Quantum free energy of scalar vibrations on a two-dimensional net with coordination 2, 4, 5 and 6 at T = 1/10

The infinite net has sites A to E in each cell (r₁,r₂). The bonds are A–B, A–B(0,−1), A–C, A–C(0,−1), B–B(0,1), B–E, B–E(0,−1), C–C(0,1), C–D, D–E(−1,0), E–E(0,1) and their translates, where a bare letter means cell 0. Each site has one displacement u, with mass 1 on A, C, D, E and 4 on B. Bonds have energy ½κ(u − u′)², with κ = 1 on every bond. With ħ and Boltzmann's constant 1, bound W, the excess of the quantum over the classical free energy per mode.

Bounds are rounded outwards (lower ones down, upper ones up), and the gaps between them come from the printed numbers.

W is the mean of g = T ln(sinh y/y), y = 5√x, over the eigenvalues x = ω² of D, the matrix of force constants with each row divided by the mass of its site. As a sum of T ln(1 + x/ν²) over Matsubara frequencies ν, g(x) has derivatives of alternating sign. The largest absolute row sum of D is 10, so x ≤ 10.

Site A has two springs to mass 4 and two springs to mass 1, so Dᵢᵢ = 4 and (D²)ᵢᵢ = 4² + 2×1/4 + 2×1 = 37/2.
Site B has two springs to mass 4 and four springs to mass 1, so Dᵢᵢ = 3/2 and (D²)ᵢᵢ = (3/2)² + 2×1/16 + 4×1/4 = 27/8.
Site C has five springs to mass 1, so Dᵢᵢ = 5 and (D²)ᵢᵢ = 5² + 5×1 = 30.
Site D has two springs to mass 1, so Dᵢᵢ = 2 and (D²)ᵢᵢ = 2² + 2×1 = 6.
Site E has two springs to mass 4 and three springs to mass 1, so Dᵢᵢ = 5 and (D²)ᵢᵢ = 5² + 2×1/4 + 3×1 = 57/2.

For k = 0, 1, …, the moments mₖ = ⟨xᵏ⟩ begin 1, 7/2, 691/40, 7867/80, 76615/128, 967493/256, 25005931/1024. The means of (10 − x)xᵏ begin 13/2, 709/40, 5953/80, 49257/128, 564807/256, 13693789/1024.

A Gauss, Radau or Lobatto rule replaces the spectrum by a few weighted nodes with the same moments up to order K, fixing none, one or both ends of x's range as nodes. The others are the roots of a polynomial that is orthogonal under the weight which vanishes at those ends. The rule integrates a Hermite interpolant of g, whose remainder has one sign, so rules with a node at 0 give lower bounds and the others upper bounds.
K = 1: Lobatto gives (13/20) g(0) + (7/20) g(10), so W ≥ 0.432.
   Gauss gives g(7/2), so W ≤ 0.643.
K = 2: Radau gives (201/691) g(0) + (490/691) g(691/140), so W ≥ 0.567.
   Radau gives 0.8937 g(709/260) + (201/1891) g(10) ≈ 0.4873 + 0.1314, so W ≤ 0.619.
K = 3: Lobatto gives 0.2278 g(0) + 0.72771 g(4.1982) + 0.04449 g(10) ≈ 0 + 0.5258 + 0.0550, so W ≥ 0.580.
   Gauss, from the roots of 2680x² − 20200x + 24403, gives 0.5595 g(1.511) + 0.4405 g(6.026) ≈ 0.2035 + 0.3997, so W ≤ 0.604.
K = 4: Radau, from the roots of 1171344x² − 10141724x + 17146069, gives 0.1099 g(0) + 0.53221 g(2.3035) + 0.35786 g(6.3547) ≈ 0 + 0.25912 + 0.33557, so W ≥ 0.5946.
   Radau, from the roots of 4339344x² − 30268684x + 32863229, gives 0.50884 g(1.3451) + 0.4797 g(5.630) + 0.01149 g(10) ≈ 0.1704 + 0.4172 + 0.0142, so W ≤ 0.6018.

Gaps are relative to the last row's midpoint, W ≈ 0.599, and some odd K are skipped.
K | W ≥ | W ≤ | gap/W
5 | 0.5962 | 0.6000 | 0.63%
6 | 0.5980 | 0.5997 | 0.28%
7 | 0.59833 | 0.59924 | 0.15%
8 | 0.59864 | 0.59914 | 0.083%
10 | 0.59881 | 0.59896 | 0.025%
12 | 0.598866 | 0.598915 | 0.0082%
14 | 0.598884 | 0.598900 | 0.0027%
16 | 0.5988895 | 0.5988949 | 0.00090%
18 | 0.5988913 | 0.5988933 | 0.00033%
20 | 0.59889191 | 0.59889260 | 0.00012%
These rules and 20 exact moments took 0.3 s. The Wigner–Kirkwood series begins 35/24 − 3455/576 + 983375/18144 − 34203125/55296 ≈ −568.9, with growing terms. At K = 8, knowing only x ≤ 20 gives W ≤ 0.59920, and having no ceiling W ≤ 0.59924, which multiply the gap by 1.1 and 1.2.

Doubling the mass of every D changes the moments to 1, 33/10, 651/40, 7371/80, 354659/640, …, and K = 20 then gives 0.56659904 ≤ W′ ≤ 0.56659970. The reduced isotopic partition-function ratio r per D has ln r = 5(W − W′)/T, so 1.614610 ≤ ln r ≤ 1.614678, where Bigeleisen and Mayer's first-order formula gives 4.17.